Casimir inequalities for a spin-1 Heisenberg strip with three sites, two triangles and one square per cell

Each cell n ∈ ℤ has spins aₙ, bₙ and cₙ of length 1 (ħ = 1), and

H = Σₙ [aₙ·bₙ + aₙ·cₙ + bₙ·aₙ₊₁ + cₙ·aₙ₊₁ + bₙ·bₙ₊₁ + cₙ·cₙ₊₁].

Bound the ground-state energy per cell, e, in exact rationals by adding angular momenta.

Bounds and percentage ranges are rounded outwards (lower ends down, upper ends up), but a fraction's decimal after ≈ is rounded to the nearest. The gap and percentages come from the printed bounds.

Averaged over n, let x = ⟨aₙ·bₙ + aₙ·cₙ + bₙ·aₙ₊₁ + cₙ·aₙ₊₁⟩/4 and y = ⟨bₙ·bₙ₊₁ + cₙ·cₙ₊₁⟩/2, so that e = 4x + 2y. A block here is two groups of spins, with one coupling inside each and one between them. The pairs in a group of total length A add up to [A(A + 1) − Σs(s + 1)]/2, and groups of lengths A ≥ B have a scalar product in [−B(A + 1), AB]. A block's lowest level, averaged over its images under the lattice's symmetries, is a linear inequality on the means, and a linear program combines these.

Single bonds give x ≥ −2 and y ≥ −2, so e ≥ −8 − 4 = −12.

Blocks of three spins:
- (b₁ + a₂ + b₂)² ≥ 0 puts its three pairs' sum at or above (0 − 3×2)/2, so 2x + y ≥ −3 (the last optimum had −6).
Then e = 2(2x + y) ≥ −6. An optimal point is x = −1, y = −1. Such blocks of four, five or six gain nothing in x and y alone.

Bring in the uncoupled p = ⟨bₙ·cₙ⟩ and q = ⟨bₙ·cₙ₊₁ + cₙ·bₙ₊₁⟩/2, which must cancel in the end:
- With b₁ + b₂ of length 0, 1 or 2, a₂·(b₁ + b₂) + 2 b₁·b₂ is at least 0 − 4 = −4, −2 − 2 = −4 or −3 + 2 = −1, so x + y ≥ −2.
- With b₁ + c₁ + b₂ + c₂ of length 0, 1, 2, 3 or 4, 2 a₂·(b₁ + c₁ + b₂ + c₂) + b₁·c₁ + b₁·b₂ + b₁·c₂ + c₁·b₂ + c₁·c₂ + b₂·c₂ is at least −4, −7, −7, −6 or −4, so 4x + y + p + q ≥ −7/2.
- With b₁ + b₂ and c₁ + c₂ of lengths (0, 0), (0, 1), (0, 2), (1, 0), (1, 1), (1, 2), (2, 0), (2, 1) or (2, 2), −3 (b₁ + b₂)·(c₁ + c₂) + b₁·b₂ + 3 c₁·c₂ is at least −8, −5, 1, −7, −7, −4, −5, −8 or −8, so 2y − 3p − 3q ≥ −4.
Then e = (4/7)(x + y) + (6/7)(4x + y + p + q) + (2/7)(2y − 3p − 3q) ≥ −8/7 − 3 − 8/7 = −37/7 ≈ −5.2857. An optimal point is x = −9/14, y = −19/14, p = 1, q = −4/7.

All two-group blocks of up to six among seven consecutive spins (ordered a₁, b₁, c₁, a₂, …), with 9 unknowns, give e ≥ −114/23 ≈ −4.9565 from 4 inequalities, a separate certificate that is not printed. The uncoupled p and q were picked with hindsight, by trying subsets of the means in this program's certificate.

From above, take products of blocks in which two groups at full length are coupled to their least total spin. The projection theorem gives the moments, and a bond between blocks has their product. Periods of 1, 2 and 3 cells were searched.
- Single spins, repeated every cell: point a₁ up and b₁, c₁ down. Then x = −1 and y = 1, so e ≤ −2.
- Pairs, repeated every two cells: couple a₁ with b₁ to a singlet, so that ⟨a₁·b₁⟩ = −2; likewise a₂ with b₂; point c₁ up and c₂ down. Then x = (−2×2 + 6×0)/8 = −1/2 and y = (2×0 − 2×1)/4 = −1/2, so e ≤ −3.
- Up to four spins, repeated every two cells: couple b₁ + c₁ (spin 2) with a₁ to total spin 1, pointing up, so that, for example, ⟨a₁·b₁⟩ = −3/2, ⟨bᶻ₁⟩ = 3/4 and ⟨aᶻ₁⟩ = −1/2; likewise b₂ + c₂ with a₂, pointing down. Then x = (−4×3/2 + 4×3/8)/8 = −9/16 and y = −9/16, so e ≤ −27/8 = −3.375.

Numerically, weighted clusters of 8 spins certify e ≥ −4.535 (0.4 s for the best cluster tried), and a matrix-product state of bond dimension 32 certifies e ≤ −4.339 (2 s). The gap between the rational bounds −114/23 (from all two-group blocks) and −27/8 is 1.58, about 36% of |e| ≈ 4.339. By the numerical bounds, the rational lower bound's own error is 26 to 40% of that gap.

The matrix-product state has x = −0.7403, y = −0.6892, p = 0.8280 and q = −0.3540 (uncertified). Its excess over −37/7 is the sum of each inequality's slack times its multiplier:

inequality | slack | multiplier | product
x + y ≥ −2 | 0.5705 | 4/7 | 0.3260
4x + y + p + q ≥ −7/2 | 0.3236 | 6/7 | 0.2774
2y − 3p − 3q ≥ −4 | 1.1996 | 2/7 | 0.3427

These products, from the rounded means, add up to 0.9461.

With coupling J on the y bonds, e = 4x + 2Jy. Keep to coupled pairs. Other blocks then matter too:
- a₂·(b₁ + c₁ + b₂ + c₂) ≥ −1×(4 + 1), so x ≥ −5/4.
- With b₁ + b₂ of length 0, 1 or 2, 2 a₂·(b₁ + b₂) + b₁·b₂ is at least 0 − 2 = −2, −4 − 1 = −5 or −6 + 1 = −5, so 4x + y ≥ −5.
- b₂·(b₁ + b₃) ≥ −1×(2 + 1), so y ≥ −3/2.

J | optimal x, y | e ≥
0 to 1/2 | −5/4, 0 | −5
1/2 to 2 | −1, −1 | −4 − 2J
2 to 4 | −1/2, −3/2 | −2 − 3J